Barta and Temple with polynomials for a linear-plus-quadratic potential in a ball

(a) A particle in the unit ball, with ψ = 0 on the boundary, has H = −∇² + V with V = 20r − 2r² (ħ²/2m = 1). E₀ is its lowest energy with angular momentum ℓ = 1. Enclose E₀.
(b) As in (a), with V = 20r − 8r².
(c) As in (a), with V = 20r − 20r².

Bounds are rounded outwards (lower ones down, upper ones up), the second level without V is rounded down, and energy variances are rounded up. Gaps and percentages come from the rounded numbers as printed.

(a) Writing ψ = rYf(r), with Y a spherical harmonic, makes f a radial function in 5 dimensions, with ∇²f = f″ + 4f′/r and weight r⁴.

If f > 0 inside, Barta's inequality gives E₀ ≥ inf U, where U = Hf/f.

For f = (1 − r)(1 − 2r/3) = 1 − 5r/3 + 2r²/3, Hf = 20/(3r) − 20/3 + 20r − 106r²/3 + 50r³/3 − 4r⁴/3, and
  r(3 − 2r)(U − 235/8) = 20 − 705r/8 + 475r²/4 − 46r³ + 4r⁴ = (r − 1/2)²[(1 − r)(38 − 4r) + 983/32] + (225/32)(r − 19/30)² ≥ 0
so E₀ ≥ 235/8 = 29.375.

Without V the second level of this sector is j² > 59, with j the second zero of the Bessel function of order 3/2. As
  V = 20r − 2r² = r(20 − 2r) ≥ 0
H's second level is E₁ ≥ 59 = ρ. If E₁ ≥ ρ, then (H − E₀)(H − ρ) ≥ 0, so a state of mean energy η < ρ and variance σ² gives Temple's bounds η − σ²/(ρ − η) ≤ E₀ ≤ η.

For f = 1 − r − r²/2 + r³/2, (H − 31)f = 4/r − 26 + 42r − 13r²/2 − 47r³/2 + 11r⁴ − r⁵. Averaging over the normalized measure, ⟨rⁿ⟩ = 5/(n + 5). Then
  ‖f‖² = ⟨1 − 2r + 2r³ − 3r⁴/4 − r⁵/2 + r⁶/4⟩ = 1 − 5/3 + 5/4 − 5/12 − 1/4 + 5/44 = 1/33
  (f, (H − 31)f) = ⟨4/r − 30 + 66r − 67r²/2 − 51r³ + 235r⁴/4 − 7r⁵/2 − 65r⁶/4 + 6r⁷ − r⁸/2⟩ = 5 − 30 + 55 − 335/14 − 255/8 + 1175/36 − 7/4 − 325/44 + 5/2 − 5/26 = 479/72072
  ‖(H − 31)f‖² = ⟨16/r² − 208/r + 1012 − 2236r + 1914r² + 764r³ − 10047r⁴/4 + 2563r⁵/2 + 1301r⁶/4 − 504r⁷ + 168r⁸ − 22r⁹ + r¹⁰⟩ = 80/3 − 260 + 1012 − 5590/3 + 9570/7 + 955/2 − 16745/12 + 2563/4 + 6505/44 − 210 + 840/13 − 55/7 + 1/3 = 969/4004
so η = 31 + (479/72072)/(1/33) = 68183/2184 and σ² = (969/4004)/(1/33) − (479/2184)² < 7.94. Thus E₀ ≥ 68183/2184 − 7.94/(59 − 68183/2184) > 30.933.

So 30.933 ≤ E₀ ≤ 31.220, a gap of 1.4% of the kinetic energy (20.4). Numerically (uncertified) E₀ ≈ 31.0774. On the same scale the lower bounds 29.375 and 30.933 miss it by 8.3% and 0.71%, and the upper by 0.70%.

(b) For f = (1 − r)(1 − 2r/3) = 1 − 5r/3 + 2r²/3, Hf = 20/(3r) − 20/3 + 20r − 124r²/3 + 80r³/3 − 16r⁴/3, and
  r(3 − 2r)(U − 138/5) = 20 − 414r/5 + 576r²/5 − 64r³ + 16r⁴ = 16(r² − 2r + 17/20)² + 24(r − 71/120)² + 23/600 ≥ 0
so E₀ ≥ 138/5 = 27.6.

As
  V = 20r − 8r² = r(20 − 8r) ≥ 0
H's second level is E₁ ≥ 59 = ρ.

For f = 1 − r − r²/2 + r³/2, (H − 29)f = 4/r − 24 + 40r − 27r²/2 − 33r³/2 + 14r⁴ − 4r⁵. Averaging over the normalized measure, ⟨rⁿ⟩ = 5/(n + 5). Then
  ‖f‖² = ⟨1 − 2r + 2r³ − 3r⁴/4 − r⁵/2 + r⁶/4⟩ = 1 − 5/3 + 5/4 − 5/12 − 1/4 + 5/44 = 1/33
  (f, (H − 29)f) = ⟨4/r − 28 + 62r − 79r²/2 − 35r³ + 229r⁴/4 − 33r⁵/2 − 45r⁶/4 + 9r⁷ − 2r⁸⟩ = 5 − 28 + 155/3 − 395/14 − 175/8 + 1145/36 − 33/4 − 225/44 + 15/4 − 10/13 = 5/72072
  ‖(H − 29)f‖² = ⟨16/r² − 192/r + 896 − 2028r + 2116r² − 176r³ − 7367r⁴/4 + 3515r⁵/2 − 1703r⁶/4 − 354r⁷ + 328r⁸ − 112r⁹ + 16r¹⁰⟩ = 80/3 − 240 + 896 − 1690 + 10580/7 − 110 − 36835/36 + 3515/4 − 8515/44 − 295/2 + 1640/13 − 40 + 16/3 = 4153/36036
so η = 29 + (5/72072)/(1/33) = 63341/2184 and σ² = (4153/36036)/(1/33) − (5/2184)² < 3.81. Thus E₀ ≥ 63341/2184 − 3.81/(59 − 63341/2184) > 28.875.

So 28.875 ≤ E₀ ≤ 29.003, a gap of 0.63% of the kinetic energy (20.3). Numerically (uncertified) E₀ ≈ 28.9526. On the same scale the lower bounds 27.600 and 28.875 miss it by 6.7% and 0.38%, and the upper by 0.25%.

(c) For f = (1 − r)(1 − r/2) = 1 − 3r/2 + r²/2, Hf = 6/r − 5 + 20r − 50r² + 40r³ − 10r⁴, and
  r(2 − r)(1 − r)(U − 157/7) = 12 − 384r/7 + 751r²/7 − 857r³/7 + 80r⁴ − 20r⁵ = (r − 2/3)²[(r − 1/2)²(100/3 − 20r) + (56/3 − 86r/21)] + 2r²/189 ≥ 0
so E₀ ≥ 157/7 > 22.42.

For f = (1 − r)(1 + 2r/3 − r²) = 1 − r/3 − 5r²/3 + r³, Hf = 4/(3r) + 50/3 + 2r − 80r²/3 − 80r³/3 + 160r⁴/3 − 20r⁵, and
  r(3 + 2r − 3r²)(U − 24) = 4 − 18r + 12r² + 52r³ − 100r⁴ + 60r⁵ = (r − 1/2)²[60r(r − 1/3)² + (103/8 − 29r/3)] + (49/8)(r − 5/14)² ≥ 0
so E₀ ≥ 24.

As
  V = 20r − 20r² = 20r(1 − r) ≥ 0
H's second level is E₁ ≥ 59 = ρ.

For f = 1 − 7r/5 + 2r²/5, (H − 25)f = 28/(5r) − 29 + 55r − 58r² + 36r³ − 8r⁴. Averaging over the normalized measure, ⟨rⁿ⟩ = 5/(n + 5). Then
  ‖f‖² = ⟨1 − 14r/5 + 69r²/25 − 28r³/25 + 4r⁴/25⟩ = 1 − 7/3 + 69/35 − 7/10 + 4/45 = 17/630
  (f, (H − 25)f) = ⟨28/(5r) − 921/25 + 2446r/25 − 733r²/5 + 696r³/5 − 408r⁴/5 + 128r⁵/5 − 16r⁶/5⟩ = 7 − 921/25 + 1223/15 − 733/7 + 87 − 136/3 + 64/5 − 16/11 = −17/1925
  ‖(H − 25)f‖² = ⟨784/(25r²) − 1624/(5r) + 1457 − 19198r/5 + 33961r²/5 − 42788r³/5 + 7788r⁴ − 5056r⁵ + 2224r⁶ − 576r⁷ + 64r⁸⟩ = 784/15 − 406 + 1457 − 9599/3 + 33961/7 − 10697/2 + 12980/3 − 2528 + 11120/11 − 240 + 320/13 = 25903/30030
so η = 25 + (−17/1925)/(17/630) = 1357/55 and σ² = (25903/30030)/(17/630) − (18/55)² < 31.9. Thus E₀ ≥ 1357/55 − 31.9/(59 − 1357/55) > 23.74.

So 24.00 ≤ E₀ ≤ 24.68, a gap of 3.4% of the kinetic energy (20.2). Numerically (uncertified) E₀ ≈ 24.523. On the same scale the lower bounds 22.42, 24.00 and 23.74 miss it by 10%, 2.6% and 3.9%, and the upper by 0.78%.